Sturmian bounds for H₆⁵⁺ as a piece of the square lattice

Nuclei 1–6, each of charge 1, are fixed in the xy plane at (0,0), (0,1), (1,1), (2,1), (3,1) and (3,2), in units of 1.5. An electron in ℝ³, at distances r₁, …, r₆ from them, has H = −½Δ − 1/r₁ − … − 1/r₆ in atomic units. We enclose its ground energy E.

Bounds are rounded outwards (lower ones down, upper ones up), and the ratios Mv/v up for E's lower bound and down for its upper one. Gaps and percentages of −E come from the printed bounds.

The point group C₂h makes the sites within {1,6}, {2,5} and {3,4} equivalent. The table gives the distances Rᵢⱼ, the potential of the other charges Zⱼ, and ⟨H⟩ (rounded up) in each nucleus's own 1s orbital. Distances, overlaps and matrices are shown rounded, but used unrounded.
site | to 1 | to 2 | to 3 | to 4 | to 5 | to 6 | Σ Zⱼ/Rᵢⱼ | 1s energy
1 | 0 | 1.5 | 2.12 | 3.35 | 4.74 | 5.41 | 1.83 | −2.22
2 | 1.5 | 0 | 1.5 | 3 | 4.5 | 4.74 | 2.10 | −2.43
3 | 2.12 | 1.5 | 0 | 1.5 | 3 | 3.35 | 2.44 | −2.74
Site 3 gives E ≤ −2.74, and merging all 6 units of charge gives E ≥ −18.

In the inner product of −½Δ + k²/2, k/rᵢ = Σₙ Pᵢₙ/n, where Pᵢₙ projects on the n² Sturmians of shell n about site i (hydrogen orbitals, all with exponent k). So H ≥ −k²/2 exactly when K = Σ ZᵢPᵢₙ/n is at most k (Birman–Schwinger). Past shell N, replacing 1/n by 1/(N+1) raises K and gives a lower bound on E, while replacing it by 0 gives an upper bound. As Σₙ Pᵢₙ = 1, either leaves a finite matrix.

For N = 1, K ≤ 3 + ½Σ ZᵢPᵢ₁, and that sum's nonzero eigenvalues are those of Mᵢⱼ = S(Rᵢⱼ)Zⱼ, with the overlap S(R) = (1+kR)e^(−kR). For a positive v, the top one lies between the least and greatest (Mv)ᵢ/vᵢ (Collatz–Wielandt). At k = 3.6, S(1.5) = 0.029, S(2.12) = 0.0042 and the rest are under 0.0005. Here are M, with its columns summed over equivalent sites, and a v:
M | 1,6 | 2,5 | 3,4 | v | Mv/v
1 | 1.000 | 0.029 | 0.004 | 1 | 1.034
2 | 0.029 | 1.000 | 0.029 | 1 | 1.059
3 | 0.004 | 0.029 | 1.029 | 1 | 1.063
So K ≤ 3 + 1.063/2 ≤ 3.6, and E ≥ −6.48.
For the upper bound, K ≥ Σ ZᵢPᵢ₁. At k = 1.63, S(1.5) = 0.299, S(2.12) = 0.140, S(3) = 0.044, S(3.35) = 0.027, S(4.5) = 0.0054, S(4.74) = 0.0038 and S(5.41) = 0.0015. Here are M, with its columns summed over equivalent sites, and a v:
M | 1,6 | 2,5 | 3,4 | v | Mv/v
1 | 1.001 | 0.303 | 0.168 | 2 | 1.790
2 | 0.303 | 1.005 | 0.343 | 3 | 1.664
3 | 0.168 | 0.343 | 1.299 | 4 | 1.639
So K reaches 1.639 ≥ 1.63, and E ≤ −1.32845.

More shells, with k tuned, give these bounds in interval arithmetic. Only functions invariant under C₂h are needed, as the ground state is positive.
N | functions | tail 6/(N+1) | lower | upper | gap/(−E) | time
1 | 3 | 3 | −6.23 | −1.36 | 162% | 30 ms
2 | 12 | 2 | −3.95 | −1.91 | 68% | 30 ms
3 | 30 | 3/2 | −3.34 | −2.35 | 33% | 20 ms
4 | 60 | 6/5 | −3.14 | −2.65 | 16% | 30 ms
6 | 168 | 6/7 | −3.04 | −2.93 | 3.7% | 60 ms
8 | 360 | 2/3 | −3.016 | −2.984 | 1.1% | 0.1 s
12 | 1092 | 6/13 | −3.0093 | −3.0009 | 0.28% | 1.2 s
14 | 1680 | 2/5 | −3.0082 | −3.0028 | 0.18% | 3.3 s
From N = 8 to 14 the gap falls like N^−3.2. The upper bound passes site 3's −2.74 by N = 6. An uncertified Ritz calculation in 294 Gaussians gives −3.0062.

A cut only misprices the weight beyond it. Here, uncertified, are the N = 14 trial state's weights ⟨Pᵢₙ⟩ in percent, the Gaussians' ⟨1/rᵢ⟩ = −∂E/∂Zᵢ, and the same derivative of the N = 2 lower bound.
site | n=1 | 2 | 3 | 4 | 5 | 6 | n>6 | ⟨1/rᵢ⟩ | at N=2
1 | 3.0 | 9.0 | 18.7 | 22.8 | 18.9 | 12.5 | 15.1 | 0.418 | 0.930
2 | 9.1 | 16.6 | 21.6 | 19.7 | 14.3 | 8.9 | 9.8 | 0.540 | 1.10
3 | 36.2 | 28.4 | 20.1 | 9.0 | 3.8 | 0.9 | 1.6 | 0.932 | 1.27
So ⟨−½Δ⟩ ≈ −3.006 + 2×0.418 + 2×0.540 + 2×0.932 ≈ 0.77. Cutting only some sites from 8 shells to 2 drops the lower bound from −3.016 to −3.371 for {1,6} (12% of −E), −3.272 for {2,5} (8.5%) and −3.100 for {3,4} (2.8%).

Changing the charge of {2,5}, at N = 8:
charge | E
0.25 | [−2.259, −2.241]
0.5 | [−2.502, −2.481]
0.75 | [−2.753, −2.728]
1 | [−3.016, −2.984]
1.25 | [−3.304, −3.254]
1.5 | [−3.638, −3.543]
E is concave in it, with slope −2⟨1/r₂⟩. So the chords from 1 to 0.25 and 1.25 prove 0.48 ≤ ⟨1/r₂⟩ ≤ 0.640.